The magnetization curve of a spin-½ Heisenberg strip with three sites and three squares per cell

Each cell n ∈ ℤ has spins aₙ, bₙ and cₙ of length ½ (ħ = 1), and

H = H₀ − h Sᶻ_total, with H₀ = Σₙ [aₙ·bₙ + aₙ·cₙ + cₙ·aₙ₊₁ + aₙ·bₙ₊₁ + bₙ·aₙ₊₁].

Bound M, the ground state's Sᶻ per cell, for h ≥ 0.

Bounds on energies, M and h are rounded outwards (lower ones down, upper ones up). Widths come from the printed bounds.

Let e(h) be the ground-state energy per cell. At h = 1.8, the translates of

K = 0.5 a₁·b₁ + 0.5 a₂·b₂ + a₁·c₁ + c₁·a₂ + a₁·b₂ + b₁·a₂ − 0.9 aᶻ₁ − 0.9 aᶻ₂ − 0.9 bᶻ₁ − 0.9 bᶻ₂ − 1.8 cᶻ₁

add up to H. The lowest sectors of K begin at −1.605 for total Sᶻ = −½ (10 states), −2.8972 for ½ (10), −2.526 for 3/2 (5) and −1.45 for 5/2 (1). So e(1.8) ≥ −2.898.

Below, L ≤ e comes in the same way from clusters of up to ten spins, with the best added operator that cancels between translates. These are separate certificates, which are not printed, and L(1.8) = −2.607 improves on the bound from K. A matrix-product state with ⟨H₀⟩ ≤ ε and magnetization m (both rounded safely) gives e ≤ U = ε − hm, rounded up. Reversing all spins shows that M ≥ 0 for h > 0. A ground state at h is a trial state at h′, so (h′ − h)M ≤ U(h) − L(h′), and the best h′ on each side gives the last column. A cluster certificate proves M = 1.5 for h > 3.823.

h | ε | m | U | L | proved M
0 | −1.6919 | 0.5 | −1.6919 | −1.708 | within ±0.51
0.3 | −1.6919 | 0.5 | −1.8419 | −1.857 | 0.446 to 0.511
0.6 | −1.6919 | 0.5 | −1.9919 | −2.008 | 0.473 to 0.513
0.9 | −1.6919 | 0.5 | −2.1419 | −2.157 | 0.482 to 0.517
1.2 | −1.6919 | 0.5 | −2.2919 | −2.306 | 0.486 to 0.526
1.5 | −1.6919 | 0.5 | −2.4419 | −2.456 | 0.489 to 0.551
1.8 | −1.6919 | 0.5 | −2.5919 | −2.607 | 0.49 to 0.64
2.1 | −1.4283 | 0.6318 | −2.755 | −2.781 | 0.49 to 0.82
2.4 | −1.1333 | 0.7631 | −2.9647 | −3 | 0.61 to 0.94
2.7 | −0.8124 | 0.889 | −3.2127 | −3.245 | 0.71 to 1.06
3 | −0.456 | 1.0141 | −3.4983 | −3.533 | 0.84 to 1.16
3.3 | −0.0634 | 1.1387 | −3.8211 | −3.846 | 0.96 to 1.30
3.6 | 0.4138 | 1.2768 | −4.1826 | −4.212 | 1.12 to 1.40
3.9 | 1.25 | 1.5 | −4.6 | −4.6 | 1.5

The trial energy −1.6919 − 0.5h exceeds L(0) by at most 0.0161 and L(1.8) by at most 0.0151, so 0.5 − 0.0161/h ≤ M ≤ 0.5 + 0.0151/(1.8 − h) in between. For 0.45 ≤ h ≤ 1.35, this keeps M within 0.464 to 0.534, where 1/2 is 1/3 of saturation. The trial state at h = 0 has, averaged over n, ⟨aᶻₙ⟩ = −0.327, ⟨bᶻₙ⟩ = 0.406, ⟨cᶻₙ⟩ = 0.421, ⟨aₙ·bₙ⟩ = −0.345, ⟨aₙ·cₙ⟩ = −0.355, ⟨cₙ·aₙ₊₁⟩ = −0.355, ⟨aₙ·bₙ₊₁⟩ = −0.319 and ⟨bₙ·aₙ₊₁⟩ = −0.319.

At h = 0.9, the rows 0 and 1.8 give (−1.708 + 2.1419)/0.9 ≤ M ≤ (−2.1419 + 2.607)/0.9. That interval depends on the cluster (a run of sites in the order a₁, b₁, c₁, a₂, …) as follows.

best of up to three clusters of each length, by the sum of both L | L(0) | L(1.8) | M(0.9) | width, as a part of saturation | time
a₁…b₂ | −2.146 | −2.898 | 0 to 0.85 | 57% | 0.1 s
a₁…c₂ | −1.988 | −2.863 | 0.17 to 0.81 | 43% | 0.2 s
b₁…b₃ | −1.75001 | −2.753 | 0.43 to 0.68 | 17% | 0.3 s
a₁…b₃ | −1.75001 | −2.632 | 0.43 to 0.55 | 8.0% | 0.7 s
a₁…c₃ | −1.73 | −2.63 | 0.457 to 0.543 | 5.7% | 2 s
first table (up to 10 spins) | −1.708 | −2.607 | 0.482 to 0.517 | 2.3% | 14 s

The rounded table can't prove an exactly flat plateau, but it limits how wide one can be. A state of magnetization M has ⟨H₀⟩ ≥ L + hM for every row of the first table. To be a ground state it must lie at or below every trial energy, which is possible only between the fields listed here for chosen values of M.

M | ⟨H₀⟩ ≥ | lowest h | highest h
0 | −1.708 | 0 | (−1.6919 + 1.708)/0.5 ≤ 0.04
1/2 | −1.706 | 0 | (−1.4283 + 1.706)/(0.6318 − 0.5) ≤ 2.11
1 | −0.533 | (−0.533 + 1.1333)/(1 − 0.7631) ≥ 2.53 | (−0.0634 + 0.533)/(1.1387 − 1) ≤ 3.39